Free energy of the spin-½ XYZ model on the kagome lattice at T = 10

The infinite kagome lattice has sites A, B and C in each cell (x,y). The bonds are A–B, A–B(−1,0), A–C, A–C(0,−1), B–C, B–C(1,−1) and their translates, where a bare letter means cell 0. Each site has Pauli matrices X, Y, Z, and H is the sum of −XᵢXⱼ − 2 YᵢYⱼ − 4 ZᵢZⱼ over bonds. Bound f = −T ln tr e^(−H/T) per site.

Bounds are rounded outwards (lower ones down, upper ones up). Gaps and their scale Δ come from the printed numbers, and Δ is rounded up.

Cover the lattice with copies of a tile of N sites. The product of their Gibbs states gives Nf ≤ −T ln tr e^(−H_tile/T) + ⟨cut bonds⟩ (Gibbs–Bogoliubov). For a lower bound, put bonds related by H's symmetries in one class, and divide each coupling in the tile by the share of its class that the tiles keep. H is then the mean of that tiling's symmetric images, and as f is concave in H, Nf is at least the scaled tile's free energy.

The tile 1 = A, 2 = B, 3 = C has these levels.
even number of ↓: on ↑↑↑, ↑↓↓, ↓↑↓, ↓↓↑, [−12, 1, 1, 1; 1, 4, −3, −3; 1, −3, 4, −3; 1, −3, −3, 4] gives −7 − 2√7, −7 + 2√7, 7 (×2)
odd number of ↓: on ↑↑↓, ↑↓↑, ↓↑↑, ↓↓↓, [4, −3, −3, 1; −3, 4, −3, 1; −3, −3, 4, 1; 1, 1, 1, −12] gives −7 − 2√7, −7 + 2√7, 7 (×2)
The trace is 2e^(1.229150) + 2e^(0.17085) + 4e^(−7/10) ≈ 11.1956, and the cut bonds average zero, so f ≤ −8.0517. Scaling 1–2, 1–3, 2–3 by 2 makes the trace 2e^(2.45830) + 2e^(0.3417) + 4e^(−7/5) ≈ 27.171, so f ≥ −11.0072.

These are the bounds from the most compact tiles found, with times that leave out that search.
N | bonds kept | f ≥ | f ≤ | time
3 | 3 of 6 | −11.0072 | −8.0517 | 0.01 s
6 | 7 of 12 | −10.4152 | −8.1988 | 0.02 s
9 | 12 of 18 | −10.1033 | −8.3993 | 0.1 s

Now order the sites by y, then x, then letter. Give each a shield, a few earlier sites, and let h be its bonds to earlier sites. By strong subadditivity, f is at least the mean over sites of ⟨h⟩ − T[S(site and shield) − S(shield)]. Each term alone is at least −T ln λmax(R), where R is e^(−h/T) traced over the site.
A has the earlier neighbours B(−1,0), C(0,−1), and R has eigenvalues 2.000, 2.170, 2.683, 2.811. Its shield then grows by C(1,−1), C(−1,0), C(2,−1).
B has the earlier neighbours A, C(1,−1), and R has eigenvalues 2.000, 2.170, 2.683, 2.811. Its shield then grows by C(2,−1), C(−1,0), C(3,−1).
C has the earlier neighbours B, A, and R has eigenvalues 2.000, 2.170, 2.683, 2.811. Its shield then grows by C(−1,0), C(2,−1), C(−2,0).
So −(10/3) ln(2.811 × 2.811 × 2.811) gives f ≥ −10.34. The Markov entropy decomposition instead minimizes that mean over density matrices that agree wherever their images under H's symmetries overlap, with shields grown to k sites. Its gap to the best tiling's f ≤ −8.3993 is given relative to Δ = 2.29, the most that the best lower bound lets f lie below −T ln 2.
k | unknown averages | f ≥ | gap/Δ | time
2 | 6 | −9.6202 | 53% | 0.1 s
3 | 57 | −9.2928 | 39% | 0.2 s
4 | 255 | −9.2448 | 37% | 0.8 s
5 | 1257 | −9.2149 | 36% | 13 s

These are some uncertified averages in the density matrices that attain those bounds, with a dash where none of them holds the sites.
average | k = 2 | k = 3 | k = 5
⟨XX⟩ on A, B | 2×10⁻⁵ | 0.005 | 0.008
⟨YY⟩ on A, B | 0.128 | 0.130 | 0.140
⟨ZZ⟩ on A, B | 0.601 | 0.558 | 0.524
⟨ZZ⟩ on A, C(1,−1) | 0.920 | 0.448 | 0.364
⟨ZZ⟩ on B(−1,0), C(1,−1) | – | 0.514 | 0.295
⟨ZZ⟩ on C(0,−1), C(1,−1) | – | 0.413 | 0.311
⟨ZZ⟩ on A, C(2,−1) | – | 0.853 | 0.274

With translations as the only lattice symmetry, k = 4 gives −9.2789. For comparison, the high-temperature series −T ln 2 − 21T⁻¹ − (98/3)T⁻² + (1505/6)T⁻³ is no bound. It is set beside the bounds on f here.
T | k = 4 ≥ | tiles ≤ | series
40 | −28.269 | −28.087 | −28.267
20 | −14.974 | −14.598 | −14.963
10 | −9.245 | −8.399 | −9.107
5 | −8.088 | −6.113 | −6.966
5/2 | −8.063 | −5.602 | 0.694